Two coupled potential curves

(a) A particle on the line with two internal states has H = −d²/dx² + [[V₁, C], [C, V₂]] (ħ²/2m = 1), with V₁ = x² + 2x, V₂ = x² − 4x + 2 and C = 1/2. Enclose its lowest energy E₀.
(b) As in (a), with C = 2.
(c) As in (a), with C = 5.

Bounds are rounded outwards (lower ones down, upper ones up). Gaps and percentages come from the rounded numbers as printed.

(a) Each channel obeys −d²/dx² ≥ W′ − W² with a W of its own. So with Uᵢ = Vᵢ + Wᵢ′ − Wᵢ², H ≥ E if U₁ > E and (U₁ − E)(U₂ − E) ≥ C² everywhere.

The uncoupled oscillators' W₁ = x + 1 and W₂ = x − 2 give the constants 0 and −1, so E₀ ≥ −1/2 − √((1/2)² + 1/4) = −1/2 − √2/2 > −1.208.

Take W₁ = 3x/5 + 2/5 and W₂ = 29x/30 − 29/15, and E = −13/12. Then
  U₁ − E = 16x²/25 + 38x/25 + 457/300 = (16/25)(x + 19/16)² + 149/240
  U₂ − E = 59x²/900 − 59x/225 + 281/900
  (U₁ − E)(U₂ − E) − C² = 236x⁴/5625 − 767x³/11250 − 26701x²/270000 + 5071x/67500 + 60917/270000 = (x + 1)²[(236/5625)(x − 29/16)² + 1333/135000] + (1/64)(x − 491/225)² + 71/20250
so E₀ ≥ −13/12 > −1.084.

Upper bound. Put exp(−a(x − bᵢ)²/2) in channel i, with overlap exp(−a(b₁ − b₂)²/4). For a = 1, b₁ = 1 and b₂ = 2, the channels' energies are 1/2 + 1/2 + 3 = 4 and 1/2 + 1/2 − 2 = −1, and their coupling is e^(−1/4)/2. So E₀ ≤ 3/2 − √((5/2)² + e^(−1/2)/4) < −1.030.

So −1.084 ≤ E₀ ≤ −1.030, a gap of 5.4% of the height above the lower adiabatic curve's minimum (0.992). Numerically (uncertified) E₀ ≈ −1.0328. On the same scale the lower bounds −1.208 and −1.084 miss it by 18% and 5.2%, and the upper by 0.28%.

(b) The uncoupled oscillators' W₁ = x + 1 and W₂ = x − 2 give the constants 0 and −1, so E₀ ≥ −1/2 − √((1/2)² + 4) = −1/2 − √17/2 > −2.562.

Take W₁ = W₂ = x/2 − 1/2, and E = −7/3. Then
  U₁ − E = 3x²/4 + 5x/2 + 31/12 = (3/4)(x + 5/3)² + 1/2
  U₂ − E = 3x²/4 − 7x/2 + 55/12
  (U₁ − E)(U₂ − E) − C² = 9x⁴/16 − 3x³/4 − 27x²/8 + 29x/12 + 1129/144 = (9/16)(x² − 2x/3 − 10/3)² + (1/8)(x − 1/3)² + 227/144
so E₀ ≥ −7/3 > −2.334.

Take W₁ = x/2 + 1/6 and W₂ = 5x/6 − 3/2, and E = −5/3. Then
  U₁ − E = 3x²/4 + 11x/6 + 77/36 = (3/4)(x + 11/9)² + 55/54
  U₂ − E = 11x²/36 − 3x/2 + 9/4
  (U₁ − E)(U₂ − E) − C² = 11x⁴/48 − 61x³/108 − 265x²/648 + 11x/12 + 13/16 = (11/48)(x² − 122x/99 − 5/3)² + (37/5346)(x − 66/37)² + 205/1332
so E₀ ≥ −5/3 > −1.667.

For a = 3/4, b₁ = 3/4 and b₂ = 7/4, the channels' energies are 3/8 + 2/3 + 33/16 = 149/48 and 3/8 + 2/3 − 31/16 = −43/48, and their coupling is 2e^(−3/16). So E₀ ≤ 53/48 − √(2² + 4e^(−3/8)) < −1.493.

So −1.667 ≤ E₀ ≤ −1.493, a gap of 20% of the height above the lower adiabatic curve's minimum (0.878). Numerically (uncertified) E₀ ≈ −1.5205. On the same scale the lower bounds −2.562, −2.334 and −1.667 miss it by 119%, 93% and 17%, and the upper by 3.1%.

(c) The uncoupled oscillators' W₁ = x + 1 and W₂ = x − 2 give the constants 0 and −1, so E₀ ≥ −1/2 − √((1/2)² + 25) = −1/2 − √101/2 > −5.525.

Take W₁ = W₂ = x/2 − 1/2, and E = −63/16. Then
  U₁ − E = 3x²/4 + 5x/2 + 67/16 = (3/4)(x + 5/3)² + 101/48
  U₂ − E = 3x²/4 − 7x/2 + 99/16
  (U₁ − E)(U₂ − E) − C² = 9x⁴/16 − 3x³/4 − 31x²/32 + 13x/16 + 233/256 = (9/16)(x² − 2x/3 − 5/4)² + (3/16)(x − 1/3)² + 1/96
so E₀ ≥ −63/16 > −3.938.

For a = 2/3, b₁ = 1/2 and b₂ = 7/6, the channels' energies are 1/3 + 3/4 + 5/4 = 7/3 and 1/3 + 3/4 − 47/36 = −2/9, and their coupling is 5e^(−2/27). So E₀ ≤ 19/18 − √((23/18)² + 25e^(−4/27)) < −3.760.

So −3.938 ≤ E₀ ≤ −3.760, a gap of 28% of the height above the lower adiabatic curve's minimum (0.628). Numerically (uncertified) E₀ ≈ −3.7681. On the same scale the lower bounds −5.525 and −3.938 miss it by 280% and 27%, and the upper by 1.3%.